Lower bounds from smaller clusters, for a negative biexciton with hole mass 3 and electron mass 1 in a plane

Five point charges move in a continuous plane, with H = Σ pᵢ²/2mᵢ + Σᵢ<ⱼ qᵢqⱼ/rᵢⱼ and ħ = 1. Particles 1 to 5 have charges +1, +1, −1, −1, −1 and masses 3, 3, 1, 1, 1. E is the bottom of the spectrum, at zero total momentum. No exclusion principle is imposed, as if identical particles were bosons or all had different internal states. Labels such as 13 name groups of particles. Bound E by splitting H.

Bounds are rounded outwards (lower ones down, upper ones up). Gaps, and percentages of them, come from the printed numbers.

If H is split into pieces, E is at least the sum of their ground energies. An attraction −g/r with kinetic energy νk²/2, where the momentum k is conjugate to the separation, has the ground energy −2g²/ν. An isolated pair has ν = 1/mᵢ + 1/mⱼ:
attracting pairs | g | ν | energy alone
13, 14, 15, 23, 24, 25 | 1 | 4/3 | −1.5

Drop the repulsions (12, 34, 35, 45) and divide each particle's kinetic energy equally among its attractions. Rounded down, the pairs get ν₁₃ = ν₁₄ = ν₁₅ = ν₂₃ = ν₂₄ = ν₂₅ = 11/18, so E ≥ −2[6 × 1/(11/18)] ≥ −19.637. Tuning the shares was found to gain under 1%.

At zero total momentum p₁ can be eliminated, and any combination Σcₙpₙ with cⱼ − cᵢ = 1 (and c₁ = 0) is conjugate to the separation of i and j. A semidefinite program picks
k₁₃ = 0.36p₂ + p₃ + 0.237p₄ + 0.237p₅, ν₁₃ = 0.857
k₁₄ = 0.36p₂ + 0.237p₃ + p₄ + 0.237p₅, ν₁₄ = 0.857
k₁₅ = 0.36p₂ + 0.237p₃ + 0.237p₄ + p₅, ν₁₅ = 0.857
k₂₃ = −0.36p₂ + 0.64p₃ − 0.123p₄ − 0.123p₅, ν₂₃ = 0.857
k₂₄ = −0.36p₂ − 0.123p₃ + 0.64p₄ − 0.123p₅, ν₂₄ = 0.857
k₂₅ = −0.36p₂ − 0.123p₃ − 0.123p₄ + 0.64p₅, ν₂₅ = 0.857
To three decimals, Σνk² is 0.666p₂² + 1.33p₃² + 1.33p₄² + 1.33p₅² + 0.666p₂·p₃ + 0.666p₂·p₄ + 0.666p₂·p₅ + 0.665p₃·p₄ + 0.665p₃·p₅ + 0.665p₄·p₅, and twice the kinetic energy is 0.667p₂² + 1.333p₃² + 1.333p₄² + 1.333p₅² + 0.667p₂·p₃ + 0.667p₂·p₄ + 0.667p₂·p₅ + 0.667p₃·p₄ + 0.667p₃·p₅ + 0.667p₄·p₅. Unrounded, the latter minus the former is positive semidefinite. So E ≥ −2[6 × 1/0.857] ≥ −14.003.

A triple can also keep part of a repulsion. Each takes a positive part of the kinetic form, which fixes its three ν (rounded here, with their shares of the isolated values; the rest of each is spent in triples that lack that pair). Its energy is at least inf (hφ)/φ for its Hamiltonian h and any φ > 0 (Barta). Here log φ is a polynomial of 255 terms in compactified distances, and Bernstein expansions verify the infimum. With optimized shares:
134 (and likewise 135, 145, 234, 235, 245): potential −0.38/r₁₃ − 0.38/r₁₄ + 0.5/r₃₄, with ν₁₃ = 0.3808 (29%), ν₁₄ = 0.3808 (29%), ν₃₄ = 0.1269 (6.3%). Its pair 13 alone would have −0.7584, and the triple is above −0.7693.
123 (and likewise 124, 125): potential −0.24/r₁₃ − 0.24/r₂₃ + (1/3)/r₁₂, with ν₁₃ = 0.3061 (23%), ν₂₃ = 0.3061 (23%), ν₁₂ = 0.0051 (0.77%). Its pair 13 alone would have −0.3763, and the triple is above −0.3987.
So E ≥ −6 × 0.7693 − 3 × 0.3987 ≥ −5.812.

From above, 300 correlated Gaussians give E ≤ −3.755, in ball arithmetic. Relative to that energy:
pieces | E ≥ | gap | seconds
pairs, equal shares | −19.637 | 423% | –
pairs, mixed momenta | −14.003 | 273% | 0.02
triples | −5.812 | 55% | 37
Thus −5.812 ≤ E ≤ −3.755, from the row for triples. Triples close 80% of the gap that pairs leave.

The rest is uncertified. The triples' own trial energies add up to −5.740, so up to about 3.5% of their gap comes from bounding them, and the rest from the splitting. With the repulsions dropped, the best triples would give about −13.1. In the Gaussian state the repulsion is 1.44 (12) and 3.36 (34, 35, 45), or 47% of the pairs' gap of 10.248. Each triple's mean in that state exceeds its bound. The last column is the loss, relative to |E|, of the best splitting without that triple and its copies.
triple | mean | excess, over all copies | loss without it
134 (×6) | −0.5144 | 1.5294 | 101%
123 (×3) | −0.2232 | 0.5265 | 40%

The relaxations' optimal ⟨1/r⟩, beside the Gaussian state's:
pairs | coupling | pairs' optimum | triples' optimum | Gaussians
12 | +1 | dropped | 0.92 | 1.44
13, 14, 15, 23, 24, 25 | −1 | 4.67 | 2.3 | 2.05
34, 35, 45 | +1 | dropped | 0.45 | 1.12